Bounding H² instead of H: six Majorana fermions with five couplings

The γᵢ are Hermitian, with γᵢγⱼ + γⱼγᵢ = 2δᵢⱼ, and act on 8 states, of both fermion parities. A string is a Hermitian product such as iγ₁γ₂, and squares to 1. Enclose the lowest eigenvalue E₀ of
  (a) H = −2iγ₃γ₆ − 2γ₁γ₂γ₃γ₆ + 2γ₁γ₂γ₅γ₆ − γ₁γ₃γ₄γ₅ + γ₁γ₄γ₅γ₆
  (b) H = −iγ₃γ₆ + γ₁γ₂γ₃γ₆ + γ₁γ₂γ₅γ₆ − γ₁γ₃γ₄γ₅ − γ₁γ₄γ₅γ₆
  (c) H = −2iγ₃γ₆ − γ₁γ₂γ₃γ₆ − γ₁γ₂γ₅γ₆ + 3γ₁γ₃γ₄γ₅ + 3γ₁γ₄γ₅γ₆

Bounds are rounded outwards (lower ones down, upper ones up). Percentages come from the rounded numbers as printed.

(a) A sum Σ aP of mutually anticommuting strings squares to Σ a², so it is at least −√(Σ a²). Splitting the terms into such groups,
  −γ₁γ₃γ₄γ₅ − 2iγ₃γ₆ + γ₁γ₄γ₅γ₆ ≥ −√(1 + 4 + 1) = −√6
  −2γ₁γ₂γ₃γ₆ + 2γ₁γ₂γ₅γ₆ ≥ −√(4 + 4) = −2√2
and E₀ ≥ −2√2 − √6 ≥ −5.2780.

In H², only commuting pairs leave cross terms:
  2(−2iγ₃γ₆)(−2γ₁γ₂γ₃γ₆) = −8iγ₁γ₂
  2(−2γ₁γ₂γ₃γ₆)(−γ₁γ₃γ₄γ₅) = 4γ₂γ₄γ₅γ₆
  2(−2γ₁γ₂γ₃γ₆)(γ₁γ₄γ₅γ₆) = 4γ₂γ₃γ₄γ₅
  2(2γ₁γ₂γ₅γ₆)(−γ₁γ₃γ₄γ₅) = −4γ₂γ₃γ₄γ₆
So H² = 14 − 8iγ₁γ₂ + 4γ₂γ₄γ₅γ₆ + 4γ₂γ₃γ₄γ₅ − 4γ₂γ₃γ₄γ₆.

Grouping again,
  −8iγ₁γ₂ + 4γ₂γ₃γ₄γ₅ − 4γ₂γ₃γ₄γ₆ + 4γ₂γ₄γ₅γ₆ ≤ √(64 + 16 + 16 + 16) = 4√7
Thus H² ≤ 14 + 4√7 and E₀ ≥ −4.9582.

For an upper bound, start from the uniform mixture with iγ₁γ₂ = −1, iγ₃γ₆ = 1. With c = cos θ and s = sin θ, U = exp(iθG/2) has U†PU = cP + i·sPG if P anticommutes with G. Apply U in turn for
  G = iγ₃γ₅, c₁ = 15/17, s₁ = −8/17
  G = γ₁γ₃γ₄γ₅, c₂ = 15/17, s₂ = 8/17
  G = γ₁γ₄γ₅γ₆, c₃ = 24/25, s₃ = 7/25
Only products of the fixed strings have nonzero means in the starting state, so ⟨iγ₃γ₆⟩ = c₁c₂c₃ = 216/289, ⟨γ₁γ₂γ₃γ₆⟩ = c₁ = 15/17, ⟨γ₁γ₂γ₅γ₆⟩ = s₁c₃ = −192/425, ⟨γ₁γ₃γ₄γ₅⟩ = c₁c₂s₃ = 63/289, ⟨γ₁γ₄γ₅γ₆⟩ = −c₁s₂ = −120/289. This gives ⟨H⟩ = −2·(216/289) − 2·(15/17) + 2·(−192/425) − 63/289 − 120/289 ≤ −4.7962.

Hence −4.9582 ≤ E₀ ≤ −4.7962, a gap of 3.4% of the trial energy's depth below the spectrum's mean (at 0). Numerically (uncertified) E₀ ≈ −4.9581, so the upper bound has over 99% of the slack.

(b) Grouping the terms,
  −γ₁γ₃γ₄γ₅ − iγ₃γ₆ − γ₁γ₄γ₅γ₆ ≥ −√(1 + 1 + 1) = −√3
  γ₁γ₂γ₃γ₆ + γ₁γ₂γ₅γ₆ ≥ −√(1 + 1) = −√2
and E₀ ≥ −√2 − √3 ≥ −3.1463.

The cross terms are
  2(−iγ₃γ₆)(γ₁γ₂γ₃γ₆) = 2iγ₁γ₂
  2(γ₁γ₂γ₃γ₆)(−γ₁γ₃γ₄γ₅) = −2γ₂γ₄γ₅γ₆
  2(γ₁γ₂γ₃γ₆)(−γ₁γ₄γ₅γ₆) = 2γ₂γ₃γ₄γ₅
  2(γ₁γ₂γ₅γ₆)(−γ₁γ₃γ₄γ₅) = −2γ₂γ₃γ₄γ₆
So H² = 5 + 2iγ₁γ₂ − 2γ₂γ₄γ₅γ₆ + 2γ₂γ₃γ₄γ₅ − 2γ₂γ₃γ₄γ₆.

Grouping again,
  2iγ₁γ₂ + 2γ₂γ₃γ₄γ₅ − 2γ₂γ₃γ₄γ₆ − 2γ₂γ₄γ₅γ₆ ≤ √(4 + 4 + 4 + 4) = 4
Thus H² ≤ 9 and E₀ ≥ −3.

For an upper bound, start from the uniform mixture with γ₁γ₂γ₃γ₆ = −1, γ₁γ₄γ₅γ₆ = 1. Apply U in turn for
  G = iγ₃γ₆, c₁ = 21/29, s₁ = −20/29
  G = γ₁γ₃γ₄γ₅, c₂ = 21/29, s₂ = 20/29
  G = iγ₃γ₅, c₃ = 15/17, s₃ = 8/17
Then ⟨iγ₃γ₆⟩ = c₁s₂c₃ = 6300/14297, ⟨γ₁γ₂γ₃γ₆⟩ = −c₃ = −15/17, ⟨γ₁γ₂γ₅γ₆⟩ = −s₃ = −8/17, ⟨γ₁γ₃γ₄γ₅⟩ = −s₁ = 20/29, ⟨γ₁γ₄γ₅γ₆⟩ = c₁c₂c₃ = 6615/14297. This gives ⟨H⟩ = −6300/14297 − 15/17 − 8/17 − 20/29 − 6615/14297 ≤ −2.9459.

Hence −3 ≤ E₀ ≤ −2.9459, a gap of 1.8% of the trial energy's depth below the spectrum's mean (at 0). Numerically E₀ ≈ −3.0000, so the upper bound has all of the slack.

(c) Grouping the terms,
  3γ₁γ₃γ₄γ₅ − 2iγ₃γ₆ + 3γ₁γ₄γ₅γ₆ ≥ −√(9 + 4 + 9) = −√22
  −γ₁γ₂γ₃γ₆ − γ₁γ₂γ₅γ₆ ≥ −√(1 + 1) = −√2
and E₀ ≥ −√2 − √22 ≥ −6.1047.

The cross terms are
  2(−2iγ₃γ₆)(−γ₁γ₂γ₃γ₆) = −4iγ₁γ₂
  2(−γ₁γ₂γ₃γ₆)(3γ₁γ₃γ₄γ₅) = −6γ₂γ₄γ₅γ₆
  2(−γ₁γ₂γ₃γ₆)(3γ₁γ₄γ₅γ₆) = 6γ₂γ₃γ₄γ₅
  2(−γ₁γ₂γ₅γ₆)(3γ₁γ₃γ₄γ₅) = −6γ₂γ₃γ₄γ₆
So H² = 24 − 4iγ₁γ₂ − 6γ₂γ₄γ₅γ₆ + 6γ₂γ₃γ₄γ₅ − 6γ₂γ₃γ₄γ₆.

Grouping again,
  −4iγ₁γ₂ + 6γ₂γ₃γ₄γ₅ − 6γ₂γ₃γ₄γ₆ − 6γ₂γ₄γ₅γ₆ ≤ √(16 + 36 + 36 + 36) = 2√31
Thus H² ≤ 24 + 2√31 and E₀ ≥ −5.9276.

For an upper bound, start from the uniform mixture with γ₁γ₂γ₃γ₆ = 1, γ₁γ₄γ₅γ₆ = −1. Apply U in turn for
  G = iγ₃γ₆, c₁ = 21/29, s₁ = −20/29
  G = γ₁γ₃γ₄γ₅, c₂ = 4/5, s₂ = −3/5
  G = iγ₃γ₅, c₃ = 24/25, s₃ = 7/25
Then ⟨iγ₃γ₆⟩ = −c₁s₂c₃ = 1512/3625, ⟨γ₁γ₂γ₃γ₆⟩ = c₃ = 24/25, ⟨γ₁γ₂γ₅γ₆⟩ = s₃ = 7/25, ⟨γ₁γ₃γ₄γ₅⟩ = s₁ = −20/29, ⟨γ₁γ₄γ₅γ₆⟩ = −c₁c₂c₃ = −2016/3625. This gives ⟨H⟩ = −2·(1512/3625) − 24/25 − 7/25 + 3·(−20/29) + 3·(−2016/3625) ≤ −5.8115.

Hence −5.9276 ≤ E₀ ≤ −5.8115, a gap of 2.0% of the trial energy's depth below the spectrum's mean (at 0). Numerically E₀ ≈ −5.9275, so the upper bound has over 99% of the slack.